Stability against breakup of α μ⁺ K⁻ π⁻

Four point charges move in continuous three-dimensional space, with H = Σ pᵢ²/2mᵢ + Σᵢ<ⱼ qᵢqⱼ/rᵢⱼ and ħ = 1. Particles 1 to 4 are α, K⁻, π⁻, μ⁺, with charges +2, −1, −1, +1 and masses 35.28, 4.672, 1.321, 1 in muon masses, so that energies are in muonic hartree. Only Coulomb forces act, and nothing decays. E is the bottom of the spectrum, at zero total momentum. Labels such as 12 name groups of particles. Is there a bound state, and by how much?

All bounds are rounded outwards (lower ones down, upper ones up). Percentages come from the printed numbers and, except the first trial function's, are rounded down.

By the HVZ theorem the continuum starts at the lowest breakup into two fragments. A trial energy proves binding only against lower bounds on those. A fragment with no attraction counts as 0, and a pair with attraction −g/r and ν = 1/mᵢ + 1/mⱼ has −g²/(2ν). Triples are bounded below by a verified local energy (Barta) or by their pairs. Upper bounds come from Gaussians or from their own breakups. Rounded outwards:
12 (α K⁻): g = 2, ν = 1/35.28 + 1/4.672, energy [−8.251310, −8.251309]
13 (α π⁻): g = 2, ν = 1/35.28 + 1/1.321, energy [−2.546646, −2.546645]
24 (K⁻ μ⁺): g = 1, ν = 1/4.672 + 1, energy [−0.411848, −0.411847]
34 (π⁻ μ⁺): g = 1, ν = 1/1.321 + 1, energy [−0.284576, −0.284575]
123 (α K⁻ π⁻): [−8.970320, −8.951513], at least 8.4% below its pair 12
124 (α K⁻ μ⁺): [−8.263360, −8.251309], not shown to be below its pair 12
134 (α π⁻ μ⁺): [−2.550120, −2.546645], not shown to be below its pair 13
234 (K⁻ π⁻ μ⁺): [−0.412635, −0.411847], not shown to be below its pair 24

The breakups are:
fragments | their charges | energy
123 + 4 | 0, +1 | [−8.970320, −8.951513]
12 + 34 | +1, 0 | [−8.535886, −8.535884]
124 + 3 | +2, −1 | [−8.263360, −8.251309]
13 + 24 | +1, 0 | [−2.958494, −2.958492]
134 + 2 | +2, −1 | [−2.550120, −2.546645]
234 + 1 | −1, +2 | [−0.412635, −0.411847]
14 + 23 | +3, −2 | 0
The lowest is 123 + 4.

A first trial function is exp(−Σ aᵢⱼrᵢⱼ²), with a₁₂ = 19, a₁₃ = 0.49, a₂₄ = 0.0013, a₃₄ = 6.2×10⁻⁴ and the rest zero. Its kinetic energy is (3/2)Σaν ≈ (3/2)(19 × 0.2424 + 0.49 × 0.7853 + 0.0013 × 1.214 + 6.2×10⁻⁴ × 1.757) ≈ 7.49. Each ⟨1/r⟩ is √(8/(πΩ)), where Ω is the pair's resistance in a network of conductances aᵢⱼ: Ω₁₂ = 0.05263, Ω₁₃ = 2.039, Ω₁₄ = 521.1, Ω₂₃ = 2.092, Ω₂₄ = 521.1, Ω₃₄ = 521.8. The potential energy is −2 × 6.956 − 2 × 1.118 + 2 × 0.06991 + 1.103 − 0.06991 − 0.06986 ≈ −15.04. The total, about −7.55, is 16% short of −8.970320.

Sums of such Gaussians, with every aᵢⱼ locally optimized as a random search adds terms, under a growing cap on their widths, give in ball arithmetic the upper bounds U. Margins are relative, and rounded down.
Gaussians | U | margin below −8.970320 | below −8.951513 (no proof) | seconds
1 | −7.5567 | −15.8% | −15.6% | 0.1
3 | −8.7559 | −2.40% | −2.19% | 0.5
8 | −8.9226 | −0.532% | −0.323% | 1.4
20 | −8.949774 | −0.230% | −0.0195% | 3.1
60 | −8.951511 | −0.210% | −2.24×10⁻⁵% | 6.3
200 | −8.951569 | −0.210% | 6.25×10⁻⁴% | 21

The best U is 5.6×10⁻⁵ below the fragments' own upper bound, but two upper bounds prove nothing. Binding stays unproved until 123 + 4 can be shown to lie above −8.951569. A separate splitting of H into triples gives E ≥ −8.997, so the binding energy is at most 0.0455.

In the last trial state (⟨1/r⟩ is rounded so as to raise the energy, and ⟨r⟩ is uncertified):
pairs | qᵢqⱼ | ⟨1/r⟩ | ⟨r⟩ | ⟨r⟩ of the pair alone
12 | −2 | 8.1873 | 0.184 | 0.182
13 | −2 | 1.4363 | 1.07 | 0.589
14 | +2 | 0.0065910 | 183 | –
23 | +1 | 1.3443 | 1.10 | –
24 | −1 | 0.0065909 | 183 | 1.82
34 | −1 | 0.0065908 | 183 | 2.64